Strictly correlated electrons in As²⁺ 1s² (2s,2p)⁸ (3s,3p)⁸ 3d¹⁰ (4s,4p)³

In the continuum and atomic units, As²⁺ is given a spherical model density ρ by Slater's rules, with ζ rounded to two decimals. Each shell's radial distribution is ∝ r²ⁿ exp(−2ζr): 1s² has n = 1, ζ = 33 − 0.3 = 32.7; (2s,2p)⁸ has n = 2, ζ = (33 − 7·0.35 − 2·0.85)/2 → 14.43; (3s,3p)⁸ has n = 3, ζ = (33 − 7·0.35 − 8·0.85 − 2)/3 → 7.25; 3d¹⁰ has n = 3, ζ = (33 − 9·0.35 − 18)/3 → 3.95; (4s,4p)³ has n = 3.7, ζ = (33 − 2·0.35 − 18·0.85 − 10)/3.7 → 1.89. Pairs at distance d repel with w = 1/d. V is the least mean repulsion of any plan, a joint distribution of the 31 positions with density ρ.

Bounds on V are rounded outwards (lower ones down, upper ones up), and percentages come from the printed numbers unless stated otherwise. Lieb and Oxford's integral is replaced by an upper bound, and each ⟨1/r⟩_k is rounded up.

Per electron, the shells have
shell | ⟨1/r⟩ | ⟨r⟩ | ⟨r²⟩ | mean 1/d with itself and later shells
1s | 32.7 | 0.0459 | 0.00281 | 20.44, 7.064, 2.416, 1.317, 0.5108
2sp | 7.21 | 0.173 | 0.0360 | 5.242, 2.373, 1.314, 0.5108
3sp | 2.42 | 0.483 | 0.266 | 1.872, 1.241, 0.5103
3d | 1.32 | 0.886 | 0.897 | 1.020, 0.5034
4sp | 0.511 | 2.22 | 5.53 | 0.4066
The Hartree energy is U = ½∬ρρ/d ≈ 2·20.44 + 16·7.064 + 16·2.416 + 20·1.317 + 6·0.5108 + 32·5.242 + 64·2.373 + 80·1.314 + 24·0.5108 + 32·1.872 + 80·1.241 + 24·0.5103 + 50·1.020 + 30·0.5034 + 4.5·0.4066 ≈ 898.3. The unrounded terms give 898.348, which is used below.

Lieb and Oxford's inequality gives V ≥ U − 1.68∫ρ^(4/3) ≥ U − 1.68·100.2 ≥ 730.

A simple plan puts electron k in the k-th concentric shell of unit charge, in a random direction. By Newton's theorem it sees the inner ones as central charges, so V ≤ Σ(k − 1)⟨1/r⟩_k ≤ 1·19.4 + 2·12.6 + 3·9.50 + 4·7.84 + 5·6.71 + 6·5.86 + 7·5.14 + 8·4.52 + 9·3.96 + 10·3.46 + 11·3.04 + 12·2.71 + 13·2.44 + 14·2.23 + 15·2.05 + 16·1.89 + 17·1.75 + 18·1.63 + 19·1.51 + 20·1.41 + 21·1.31 + 22·1.21 + 23·1.12 + 24·1.03 + 25·0.931 + 26·0.836 + 27·0.729 + 28·0.602 + 29·0.467 + 30·0.333 ≤ 832.

Upper bounds. The mean number N(r) within r is 1, 2, … at r = 0.0394, 0.0670, 0.0939, 0.117, 0.139, 0.160, 0.183, 0.208, 0.237, 0.271, 0.309, 0.350, 0.391, 0.431, 0.470, 0.510, 0.552, 0.594, 0.640, 0.688, 0.741, 0.799, 0.864, 0.937, 1.02, 1.13, 1.27, 1.50, 1.88, 2.48. Cut ρ into 3100 thin shells of equal weight, deal them into 100 equally likely configurations, optimize each one's angles and rotate it at random. Placing electrons at N(r) = t, 1 + t, 2 + t, … for 0 < t < 1 gives V ≤ 760.84, the zigzag t, 2 − t, 2 + t, 4 − t, 4 + t, … gives 759.28, and annealing the deal gives 759.01 (43 s).

Lower bounds. Suppose w ≥ g = u(r) + u(r′) + Σ_{l≤L} K_l(r, r′) P_l(cos θ) at all radii and mutual angles θ, where each kernel K_l is positive semidefinite. Summed over all pairs and self-pairs, its term is a sum of squared multipole moments, which average at least those of ρ (zero for l > 0). So V ≥ 30∫ρu + ½∬ρρK₀ − ½Σ∫ρK_l(r, r). A semidefinite program finds g in 22 radial splines, and interval arithmetic checks it everywhere, lowering it slightly where needed. Gaps to the best plan are relative to U − V ≈ 139:
L | unknowns | V ≥ | gap | time | g at r = r′ = 0.49
0 | 253 | 590.25 | 121% | 11 s | 1.02
1 | 506 | 726.81 | 23% | 21 s | 1.44 + 0.63 cos θ
2 | 759 | 749.35 | 6.9% | 30 s | 1.57 + 0.83 cos θ + 0.28 P₂
3 | 1012 | 757.06 | 1.4% | 32 s | 1.66 + 1.00 cos θ + 0.47 P₂ + 0.17 P₃
4 | 1265 | 758.21 | 0.58% | 38 s | 1.69 + 1.06 cos θ + 0.56 P₂ + 0.23 P₃ + 0.06 P₄
6 | 1771 | 758.34 | 0.48% | 54 s | 1.70 + 1.08 cos θ + 0.59 P₂ + 0.26 P₃ + 0.08 P₄ + 0.01 P₅
8 | 2277 | 758.39 | 0.45% | 77 s | 1.70 + 1.08 cos θ + 0.59 P₂ + 0.26 P₃ + 0.09 P₄ + 0.02 P₅
Terms of g under 0.005 in size are left out.

So 758.39 ≤ V ≤ 759.01, and rounding outwards, −139.96 ≤ V − U ≤ −139.33. What follows is uncertified. In the best plan, multipole fluctuations account for 2% of the unrounded gap (l = 1), 5% (l = 2), 4% (l = 3), 4% (l = 4), 3% (l = 5), 2% (l = 6) and 3% (l = 7). The rest is any other l, w − g on the plan's pairs, and discretization. The point-charge-plus-continuum model of V − U, −1.451∫ρ^(4/3) + 0.005317∫|∇ρ|²/ρ^(4/3) ≈ −145.13 + 5.74 = −139.39, lies inside that bracket.

The bound's derivative approximates the Kantorovich potential v = δV/δρ; a trap −v would balance the repulsion. The last three columns are averages over the best plan, for an electron at r and for the count within r:
r | N(r) | ρ | v − v(3.5) | r² × outward force | distance to nearest neighbour | count's variance
0.017 | 0.21 | 7417 | 106 | 0.05 | 0.081 | 0.2
0.029 | 0.60 | 3534 | 104 | 0.20 | 0.073 | 0.2
0.12 | 4.13 | 253 | 79.4 | 3.26 | 0.12 | 0.4
0.19 | 7.31 | 90 | 65.9 | 5.91 | 0.17 | 0.4
0.29 | 10.51 | 24 | 52.7 | 9.03 | 0.24 | 0.4
0.42 | 13.73 | 11 | 41.4 | 12.41 | 0.33 | 0.8
0.56 | 17.20 | 6.0 | 33.1 | 15.60 | 0.42 | 1.3
0.71 | 20.42 | 3.0 | 26.8 | 18.36 | 0.53 | 1.4
0.92 | 23.78 | 1.2 | 20.4 | 21.41 | 0.62 | 1.8
1.3 | 27.14 | 0.26 | 13.1 | 24.67 | 0.90 | 0.4
2.8 | 30.37 | 0.0098 | 2.07 | 28.60 | 2.2 | 0.3
3.5 | 30.81 | 0.0023 | 0 | 29.21 | 2.8 | 0.2

How closely the rounded series for g follow w at r = r′ = 0.49:
θ | w | L = 1 | L = 2 | L = 4 | L = 8
15° | 7.82 | 2.05 | 2.62 | 3.44 | 3.56
30° | 3.94 | 1.99 | 2.46 | 3.03 | 3.09
45° | 2.67 | 1.89 | 2.23 | 2.51 | 2.52
60° | 2.04 | 1.76 | 1.95 | 2.03 | 2.03
75° | 1.68 | 1.60 | 1.67 | 1.67 | 1.67
90° | 1.44 | 1.44 | 1.43 | 1.43 | 1.44
105° | 1.29 | 1.28 | 1.24 | 1.28 | 1.28
120° | 1.18 | 1.13 | 1.12 | 1.17 | 1.17
150° | 1.06 | 0.89 | 1.03 | 1.05 | 1.06
180° | 1.02 | 0.81 | 1.02 | 1.02 | 1.02

Each program's dual is a relaxed pair distribution. In any plan 31 + 2⟨Σ_{i<j} P_l(cos θ)⟩ is a mean square, but these distributions need to keep it nonnegative only for l ≤ L:
l | L = 1 | L = 2 | L = 4 | L = 8 | plan
1 | 0.3 | 0.2 | 0.3 | 0.3 | 0.4
2 | −417 | 1.5 | 2.0 | 1.8 | 2.0
3 | 72 | −405 | 1.3 | 1.5 | 2.2
4 | 352 | 312 | 9 | 10 | 9
5 | −18 | 3 | −74 | 25 | 21
6 | −215 | 289 | 171 | 111 | 108